Certified bond orders and charges of an acyclic C₉H₁₁ cation in the Hubbard model

The neutral parent is C₉H₁₁, with the SMILES [CH2]C(=C)C=CC(=C)C=C. Its nine carbons, numbered in that order, have one π orbital each, and the eight bonds are 1–2–3, 4–5–6–7, 8–9, 2–4 and 6–8. The Hamiltonian is H = −t Σ hᵢⱼ + U Σ nᵢ↑nᵢ↓, where hᵢⱼ = Σσ (c†ᵢσ cⱼσ + h.c.) hops along a bond. Here t = 1 and U = 1, so energies are in units of t.

Consider the lowest state of this finite lattice model with eight π electrons and total spin S = Sᶻ = 0, or the equal mixture if there are several. We bound its expectation values of 12 local operators X, such as h₈₉, n₄, n₁↑n₁↓ and S₈·S₉. A bond's order is ⟨hᵢⱼ⟩/2.

Bounds are rounded outwards (lower ones down, upper ones up). Ratios and percentages come from the printed numbers.

The Hückel levels are ±2.036, ±1.691, ±0.884, ±0.465 and 0, so eight free electrons close a shell below a gap of 0.465. Atom by atom, the frontier orbitals are (0.24, 0.11, 0.24, −0.42, −0.31, 0.28, 0.60, −0.17, −0.36) at −0.465 and (0.71, 0, −0.71, 0, 0, 0, 0, 0, 0) at 0. A Lanczos vector of spin 0 over 15,876 determinants shows that the lowest singlet has ⟨H⟩ ≤ −8.4778, against −8.2867 for the best determinant found, a correlation energy of 0.1911. So that singlet's ⟨X⟩ lies between the least and greatest values over all moments that obey its ceiling on ⟨H⟩, make ⟨A†B⟩ a positive semidefinite matrix, and have ⟨A†Z⟩ = 0 for Z = Σnᵢ − 8 and the total Sᶻ and S⁺. They are also invariant under spin rotations and the symmetry (1↔3). A and B run over 1, cᵢσ, nᵢ, nᵢ↑nᵢ↓, cᵢ↑cᵢ↓ and the spins Sᵢ and the families below, together with adjoints, spin-rotated images and i ↔ j.

level | added | moments | ⟨H⟩ ≥ | room under the ceiling | room/correlation energy | seconds for all X
1 | nᵢ↓cᵢ↑ on the 9 atoms | 304 | −8.6638 | 0.1860 | 97% | 3.5
2 | Sᶻᵢcⱼ↑ + S⁻ᵢcⱼ↓ on the 8 bonds | 556 | −8.5333 | 0.0555 | 29% | 11
3 | Sᶻᵢcₖ↑ + S⁻ᵢcₖ↓ on the 9 pairs i, k two bonds apart; c†ⱼ↓cᵢ↑cᵢ↓ on the 8 bonds | 1451 | −8.4979 | 0.0201 | 11% | 86
4 | stationarity conditions, ⟨[H, A†B]⟩ = 0, true of any eigenstate, for A and B of the form cᵢ↑ or nᵢ↓cᵢ↑ | 1522 | −8.4947 | 0.0169 | 8.8% | 100

Each end of each interval on ⟨X⟩ has its own verified certificate.

X | free electrons | level 1 | level 2 | level 3 | level 4 | symmetry-averaged trial state
h₁₂ | 1.290 | [0.99, 1.40] | [1.11, 1.35] | [1.180, 1.314] | [1.210, 1.281] | 1.260
h₂₄ | 0.810 | [0.29, 1.31] | [0.55, 1.11] | [0.656, 0.992] | [0.768, 0.880] | 0.812
h₄₅ | 1.660 | [0.97, 1.86] | [1.29, 1.76] | [1.458, 1.710] | [1.514, 1.649] | 1.620
h₆₈ | 0.810 | [0.32, 1.34] | [0.54, 1.12] | [0.641, 0.984] | [0.756, 0.862] | 0.799
h₈₉ | 1.820 | [1.19, 1.96] | [1.49, 1.90] | [1.639, 1.855] | [1.696, 1.796] | 1.774
h₈₉ − h₆₈ | 1.010 | [−0.05, 1.60] | [0.41, 1.34] | [0.675, 1.200] | [0.840, 1.036] | 0.975
n₁ | 0.500 | [0.43, 1.06] | [0.48, 0.85] | [0.510, 0.690] | [0.549, 0.659] | 0.563
n₄ | 1.000 | [0.53, 1.30] | [0.77, 1.18] | [0.879, 1.112] | [0.954, 1.024] | 1.005
n₁↑n₁↓ | 0.063 | [0.003, 0.147] | [0.014, 0.090] | [0.0239, 0.0698] | [0.0292, 0.0586] | 0.0433
n₆↑n₆↓ | 0.250 | [0.02, 0.39] | [0.115, 0.309] | [0.157, 0.272] | [0.186, 0.224] | 0.216
S₂·S₄ | −0.062 | [−0.55, 0.55] | [−0.183, 0.003] | [−0.131, −0.029] | [−0.119, −0.040] | −0.073
S₈·S₉ | −0.311 | [−0.61, 0.61] | [−0.48, −0.25] | [−0.440, −0.320] | [−0.402, −0.363] | −0.386

Level 2 proves that bond 8–9 has a higher order than 6–8 and that atom 1 has a positive π charge. Level 3 proves that the interaction lowers ⟨S₈·S₉⟩. Level 4 proves that the interaction lowers ⟨n₁↑n₁↓⟩. Subtracting level 4's intervals of h₈₉ and h₆₈ would give [0.834, 1.040], 1.05 times as wide as bounding the difference itself. Stationarity narrows the intervals by 23% for S₂·S₄ up to 70% for n₄.

A worse trial state raises the ceiling. At level 3 the interval for h₆₈ then grows like this:

ceiling raised by | room | interval | width/√room
0 | 0.0201 | [0.641, 0.984] | 2.4
0.02 | 0.0401 | [0.568, 1.052] | 2.4
0.06 | 0.0801 | [0.464, 1.147] | 2.4
0.3 | 0.3201 | [0.104, 1.449] | 2.4

From the first row to the third, the width goes as the room to the power 0.50, near the ½ expected if the least energy at fixed ⟨X⟩ is quadratic in ⟨X⟩.